Testing a local energy checked on a grid for a hindered plane rotor

(a) A plane rotor has H = −d²/dθ² + V with V = 2 cos θ, on 2π-periodic functions and in units of its rotational constant. E₀ is its lowest energy among states odd in θ. Writing ψ = f(θ) sin θ turns H into −∇² + V on f, where ∇²f = f″ + 2f′ cot θ, with weight sin²θ, and V gains the constant 1. With c = cos θ ∈ [−1, 1] and the constant 1 included, V = 2c + 1. Let C be the least value of Hξ/ξ at c = −1, 0 and 1, where ξ > 0 stands for f and has −ξ′/ξ = (c/3 − 1/3) sin θ. Prove or refute the claim E₀ ≥ C.
(b) As in (a), with V = 4 cos θ (which becomes 4c + 1) and −ξ′/ξ = c sin θ.
(c) As in (a), with V = 9 cos θ (which becomes 9c + 1) and −ξ′/ξ = (2c − 1/2) sin θ.

Bounds are rounded outwards (lower ones down, upper ones up), and in the proof C is rounded towards E₀. Gaps and percentages come from the rounded numbers as printed.

(a) The local energy is 2c + 1 + (4c²/3 − c − 1/3) − (−c⁴/9 + 2c³/9 − 2c/9 + 1/9) = c⁴/9 − 2c³/9 + 4c²/3 + 11c/9 + 5/9, with the values
  c = −1: 1/9 + 2/9 + 4/3 − 11/9 + 5/9 = 1
  c = 0: 5/9
  c = 1: 1/9 − 2/9 + 4/3 + 11/9 + 5/9 = 3
so C = 5/9 < 0.55556. But at c = −1/2 it is 1/144 + 1/36 + 1/3 − 11/18 + 5/9 = 5/16, which is lower, so Barta's inequality with ξ does not give C.

For real W(θ), integrating ‖f′ + Wf‖² by parts gives H = A†A + U, with A = d/dθ + W and U = V + div W − W², where div W = W′ + 2W cot θ. As A†A ≥ 0, E₀ ≥ inf U, and a number lies under U if the difference can be written with no negative term. With W = a sin θ, U = a²c² + (3a + 2)c + 1 − a², and inf U is largest near a = −0.587. For W = −(3/5) sin θ,
  div W = −9c/5 and W² = 9/25 − 9c²/25
  U = 9c²/25 + c/5 + 16/25
  U − 3/5 = 9c²/25 + c/5 + 1/25 = (9/25)(c + 5/18)² + 11/900 ≥ 0
so E₀ ≥ 3/5 = 0.6. That exceeds C, so the claim is true here.

Upper bound. The mean energy of any trial state is at least E₀. Take f = 1 − 2c/3, so that f′ = (2/3) sin θ. Averaging over the normalized measure, ⟨cⁿ⁺²⟩/⟨cⁿ⟩ = (n + 1)/(n + 4) and odd moments vanish, so ⟨c²⟩ = 1/4. Then
  norm = ⟨4c²/9 − 4c/3 + 1⟩ = 1/9 + 1 = 10/9
  kinetic = ⟨−4c²/9 + 4/9⟩ = −1/9 + 4/9 = 1/3
  potential = ⟨8c³/9 − 20c²/9 + 2c/3 + 1⟩ = −5/9 + 1 = 4/9
and E₀ ≤ (1/3 + 4/9)/(10/9) = 7/10 = 0.7.

A more flexible state does better. Take f = 1 − 2c/3 + c²/6, so that f′ = (2/3 − c/3) sin θ. With ⟨c⁴⟩ = 1/8 as well,
  norm = ⟨c⁴/36 − 2c³/9 + 7c²/9 − 4c/3 + 1⟩ = 1/288 + 7/36 + 1 = 115/96
  kinetic = ⟨−c⁴/9 + 4c³/9 − c²/3 − 4c/9 + 4/9⟩ = −1/72 − 1/12 + 4/9 = 25/72
  potential = ⟨c⁵/18 − 5c⁴/12 + 4c³/3 − 17c²/9 + 2c/3 + 1⟩ = −5/96 − 17/36 + 1 = 137/288
and E₀ ≤ (25/72 + 137/288)/(115/96) = 79/115 < 0.68696.

So 0.60000 ≤ E₀ ≤ 0.68696, a gap of 3.2% of the height above the bottom of the well (2.69). Numerically (uncertified) E₀ ≈ 0.686720. On the same scale the lower bound misses it by 3.2%, and the upper bounds 0.70000 and 0.68696 by 0.49% and 0.0089%. C ≈ 0.555556 lies below the numerical E₀ by 4.9% of that scale.

(b) The local energy is 4c + 1 + (4c² − 1) − (c² − c⁴) = c⁴ + 3c² + 4c, with the values
  c = −1: 1 + 3 − 4 = 0
  c = 0: 0
  c = 1: 1 + 3 + 4 = 8
so C = 0. But at c = −1/2 it is 1/16 + 3/4 − 2 = −19/16, which is lower, so Barta's inequality with ξ does not give C.

Take f = 1 − c + c²/2, so that f′ = (1 − c) sin θ. Averaging over the normalized measure, ⟨cⁿ⁺²⟩/⟨cⁿ⟩ = (n + 1)/(n + 4) and odd moments vanish, so ⟨c²⟩ = 1/4 and ⟨c⁴⟩ = 1/8. Then
  norm = ⟨c⁴/4 − c³ + 2c² − 2c + 1⟩ = 1/32 + 1/2 + 1 = 49/32
  kinetic = ⟨−c⁴ + 2c³ − 2c + 1⟩ = −1/8 + 1 = 7/8
  potential = ⟨c⁵ − 15c⁴/4 + 7c³ − 6c² + 2c + 1⟩ = −15/32 − 3/2 + 1 = −31/32
and E₀ ≤ (7/8 − 31/32)/(49/32) = −3/49 < −0.061. That is less than C, so the claim is false.

A valid lower bound. With W = (bc + a) sin θ, U = b²c⁴ + 2abc³ + (a² − b² + 4b)c² + (−2ab + 3a + 4)c − a² − b + 1, and inf U is largest near a = −1.13 and b = −0.176. For W = (−4c/25 − 28/25) sin θ,
  div W = −16c²/25 − 84c/25 + 4/25 and W² = −16c⁴/625 − 224c³/625 − 768c²/625 + 224c/625 + 784/625
  U = 16c⁴/625 + 224c³/625 + 368c²/625 + 176c/625 − 59/625
  U + 17/125 = (c + 1/3)²[(c + 1)(16c/625 + 592/1875) + 16/1125] + (32/1125)(c + 5/12)² ≥ 0
so E₀ ≥ −17/125 = −0.136.

So −0.136 ≤ E₀ ≤ −0.061, a gap of 1.9% of the height above the bottom of the well (3.90). Numerically (uncertified) E₀ ≈ −0.0973. On the same scale the lower bound misses it by 0.99%, and the upper by 0.93%. C = 0 lies above the numerical E₀ by 2.5% of that scale.

(c) The local energy is 9c + 1 + (8c² − 3c/2 − 2) − (−4c⁴ + 2c³ + 15c²/4 − 2c + 1/4) = 4c⁴ − 2c³ + 17c²/4 + 19c/2 − 5/4, with the values
  c = −1: 4 + 2 + 17/4 − 19/2 − 5/4 = −1/2
  c = 0: −5/4
  c = 1: 4 − 2 + 17/4 + 19/2 − 5/4 = 29/2
so C = −5/4 = −1.25. But at c = −1/2 it is 1/4 + 1/4 + 17/16 − 19/4 − 5/4 = −71/16, which is lower, so Barta's inequality with ξ does not give C.

Take f = 1 − c, so that f′ = sin θ. Averaging over the normalized measure, ⟨cⁿ⁺²⟩/⟨cⁿ⟩ = (n + 1)/(n + 4) and odd moments vanish, so ⟨c²⟩ = 1/4. Then
  norm = ⟨c² − 2c + 1⟩ = 1/4 + 1 = 5/4
  kinetic = ⟨−c² + 1⟩ = −1/4 + 1 = 3/4
  potential = ⟨9c³ − 17c² + 7c + 1⟩ = −17/4 + 1 = −13/4
and E₀ ≤ (3/4 − 13/4)/(5/4) = −2. That is less than C, so the claim is false.

A valid lower bound. With W = (bc + a) sin θ, U = b²c⁴ + 2abc³ + (a² − b² + 4b)c² + (−2ab + 3a + 9)c − a² − b + 1, and inf U is largest near a = −2.03 and b = −0.364. For W = (−2c/5 − 103/50) sin θ,
  div W = −8c²/5 − 309c/50 + 2/5 and W² = −4c⁴/25 − 206c³/125 − 10209c²/2500 + 206c/125 + 10609/2500
  U = 4c⁴/25 + 206c³/125 + 6209c²/2500 + 293c/250 − 7109/2500
  U + 151/50 = (c + 1)[(c + 2/5)²(4c/25 + 4679/6000) + (3481/6000)(c + 88/295)²] ≥ 0
so E₀ ≥ −151/50 = −3.02.

So −3.02 ≤ E₀ ≤ −2.00, a gap of 17% of the height above the bottom of the well (6.03). Numerically (uncertified) E₀ ≈ −2.968. On the same scale the lower bound misses it by 0.86%, and the upper by 16%. C = −1.25 lies above the numerical E₀ by 28% of that scale.